Weighted clusters for the mixed-field Ising antiferromagnet on the stacked maple-leaf lattice, J = (1, 1, 1, 1), g = 1.5, h = 1.2

Spins 1/2 with Pauli matrices X, Y, Z sit on the infinite stacked maple-leaf lattice (identical layers directly above each other). Its 3D cell has six sites (A1 to A6), and A4(0,−1,0) is A4 shifted by (0,−1,0) cells. Each cell's 21 bonds form four symmetry classes:
class 1, J₁ = 1: A1–A2, A1–A5, A2–A5, A3–A4, A3–A6, A4–A6 (in a layer, making triangles)
class 2, J₂ = 1: A1–A4(0,−1,0), A2–A6, A3–A5(−1,0,0) (in a layer, making dimers)
class 3, J₃ = 1: A1–A3(1,0,0), A1–A6(0,−1,0), A2–A3, A2–A4(0,−1,0), A4–A5(−1,0,0), A5–A6 (in a layer, making hexagons)
class 4, J₄ = 1: A1–A1(0,0,1), A2–A2(0,0,1), A3–A3(0,0,1), A4–A4(0,0,1), A5–A5(0,0,1), A6–A6(0,0,1) (between layers, making chains)
H = Σ J ZᵢZⱼ − h Σ Xᵢ − g Σ Zᵢ counts each bond once, with g = 1.5 and h = 1.2. Bound the ground-state energy per site, e.

Bounds are rounded outwards (lower ones down, upper ones up). Gaps and percentages come from the printed numbers.

Let z₁, z₂, z₃, z₄ be the means of ⟨ZZ⟩ over each class, x that of ⟨X⟩ over the sites and m that of ⟨Z⟩ over the sites. Then e = z₁ + 0.5 z₂ + z₃ + z₄ − 1.2 x − 1.5 m. A site's X term anticommutes with its half of its bonds plus its Z term, of norm 5. Their squares add, so e ≥ −√(1.2² + 5²) ≥ −5.1420.

Any state bounds e from above. These repeat a unit along the given cell vectors, perhaps with commuting or disjoint gates on top, so that interval arithmetic can evaluate them on the infinite lattice.
optimized unit | repeated by | e ≤
24 unentangled spins | (1,2,0) (1,0,1) (0,0,2) | −2.3684
twelve spins with 42 commuting gates exp(−iθSᶻSᶻ), one a bond, in local axes | (1,0,0) (0,1,1) (0,0,2) | −2.3715
one 16-site and one 8-site cluster | (1,2,0) (1,0,1) (0,0,2) | −2.3708
one 16-site and one 8-site cluster joined by four 4-site, two 3-site and one 2-site gate | (1,2,0) (1,0,1) (0,0,2) | −2.3719

For Anderson's cluster bound, spread one cell's total couplings, 6 for z₁, 3 for z₂, 6 for z₃, 6 for z₄, −7.2 for x and −9 for m, over the matching terms in a cluster, to make an operator W. Averaged over its symmetry copies, ⟨W⟩ = 6e in the ground state, so e ≥ λ/6 for its lowest eigenvalue λ. The weights can be tuned, and other terms added with weights that cancel over equivalent places, since neither changes that average. These are five of 35 clusters tried with tuned weights, each the best trade-off of bound and simplicity in its size range, except II, picked as a weaker contrast:
I, A1 with six of its seven neighbours: A1, A3(1,0,0), A5, A2, A6(0,−1,0), A1(0,0,1), A1(0,0,−1)
II, a square with four of its 16 neighbours: A1, A1(0,0,1), A4(0,−1,1), A4(0,−1,0), A2, A2(0,0,1), A6(0,−1,0), A6(0,−1,1)
III, A1 with its seven neighbours and one further site: A1, A3(1,0,0), A5, A2, A4(0,−1,0), A6(0,−1,0), A2(1,0,0), A1(0,0,1), A1(0,0,−1)
IV, a class-1 bond with seven of its ten neighbours and two further sites: A1, A2, A4(0,−1,0), A5, A6(0,−1,0), A1(0,0,1), A1(0,0,−1), A2(0,0,1), A2(0,0,−1), A4(0,−1,1), A4(0,−1,−1)
V, A1 with its seven neighbours and four further sites: A1, A3(1,0,0), A5, A2, A4(0,−1,0), A6(0,−1,0), A1(0,0,1), A1(0,0,−1), A2(0,0,1), A2(0,0,−1), A4(0,−1,1), A4(0,−1,−1)

The table has certified lower bounds on e, with the number of free weights in brackets. The gap is from a row's best bound to the best trial state's energy, relative to that energy's magnitude, 2.3719.
cluster | sites | bonds by class | equal weights | tuned weights | added pair terms | added three-site terms | gap | seconds
I | 7 | 3+1+2+2 | −3.6259 | −2.4111 (13) | −2.3974 (38) | −2.3923 (46) | 0.86% | 0.9
II | 8 | 4+2+4+4 | −2.6690 | −2.6598 (3) | −2.6597 (6) | none free | 12% | 0.3
III | 9 | 4+2+4+2 | −2.9873 | −2.4024 (21) | −2.3899 (79) | not run | 0.76% | 4
IV | 11 | 6+3+4+6 | −2.7549 | −2.3956 (23) | −2.3892 (108) | not run | 0.73% | 23
V | 12 | 6+4+5+6 | −2.9021 | −2.3932 (27) | not run | not run | 0.90% | 12
On IV, tuned weights close 94% of the gap from −2.7549 and added pair terms 1.7%. The 7 sites of I beat the 8 of II by 0.2674.

Number the sites of II from 1 to 8. Each row's terms share its weight evenly.
for | terms | equal weight | mean in a ground state of that W | tuned weight
z₁ | 1–5, 2–6, 3–8, 4–7 | 6 | −0.907 | 6
z₂ | 1–4, 2–3 | 3 | 0.864 | 3
z₃ | 1–7, 2–8, 3–6, 4–5 | 6 | −0.907 | 6
z₄ | 1–2, 3–4 | 3 | −0.874 | 2
z₄ | 5–6, 7–8 | 3 | −0.946 | 4
x | 1, 2, 3, 4 | −3.6 | 0.341 | −2.3
x | 5, 6, 7, 8 | −3.6 | 0.226 | −4.9
m | 1, 2, 3, 4 | −4.5 | 0.038 | −3.2
m | 5, 6, 7, 8 | −4.5 | 0.011 | −5.8
Equal weights let x be 0.226 on site 5 but 0.341 on the equivalent site 1. Tuning gives these two terms the weights −1.2 and −0.58, and both means become 0.270 in a mixture of the tuned W's lowest states. With these rounded weights, interval Cholesky factorization proves W ≥ −15.9586, so e ≥ −2.6598.

The best lower bound is the table's entry for IV with added pair terms, whose certificate isn't printed. So −2.3892 ≤ e ≤ −2.3719, which is 0.0035 to 0.0208 below the unentangled state's −2.3684.
uncertified mean | optimum of cluster IV | best trial state | difference × coefficient in e
z₁ | −0.3140 | −0.3086 | 0.0054
z₂ | 0.2091 | 0.2415 | 0.0162
z₃ | −0.8208 | −0.8579 | −0.0371
z₄ | −0.8275 | −0.8618 | −0.0343
x | 0.3783 | 0.3340 | 0.0532
m | 0.0517 | 0.0424 | 0.0140
The last column adds up to 0.0174, which differs from cluster IV's gap of 0.0173 owing to rounding.

Retuning cluster IV, without added terms, at other values of g gives these bounds, beside some of its uncertified means:
g | e ≥ | m
0 | −2.3591 | 0.00
0.5 | −2.3626 | 0.01
1 | −2.3740 | 0.03
2 | −2.4324 | 0.09
2.5 | −2.4911 | 0.14
3.5 | −2.6894 | 0.25
Used as a trial state at another g, the original ground state has energy e + (−m)(g − 1.5), which can't be below that row's bound. Since e ≤ −2.3719, g = 2.5 gives m ≤ (−2.4911 + 2.3719)/(−1) ≤ 0.120 and g = 0.5 gives m ≥ (−2.3626 + 2.3719)/1 ≥ 0.009.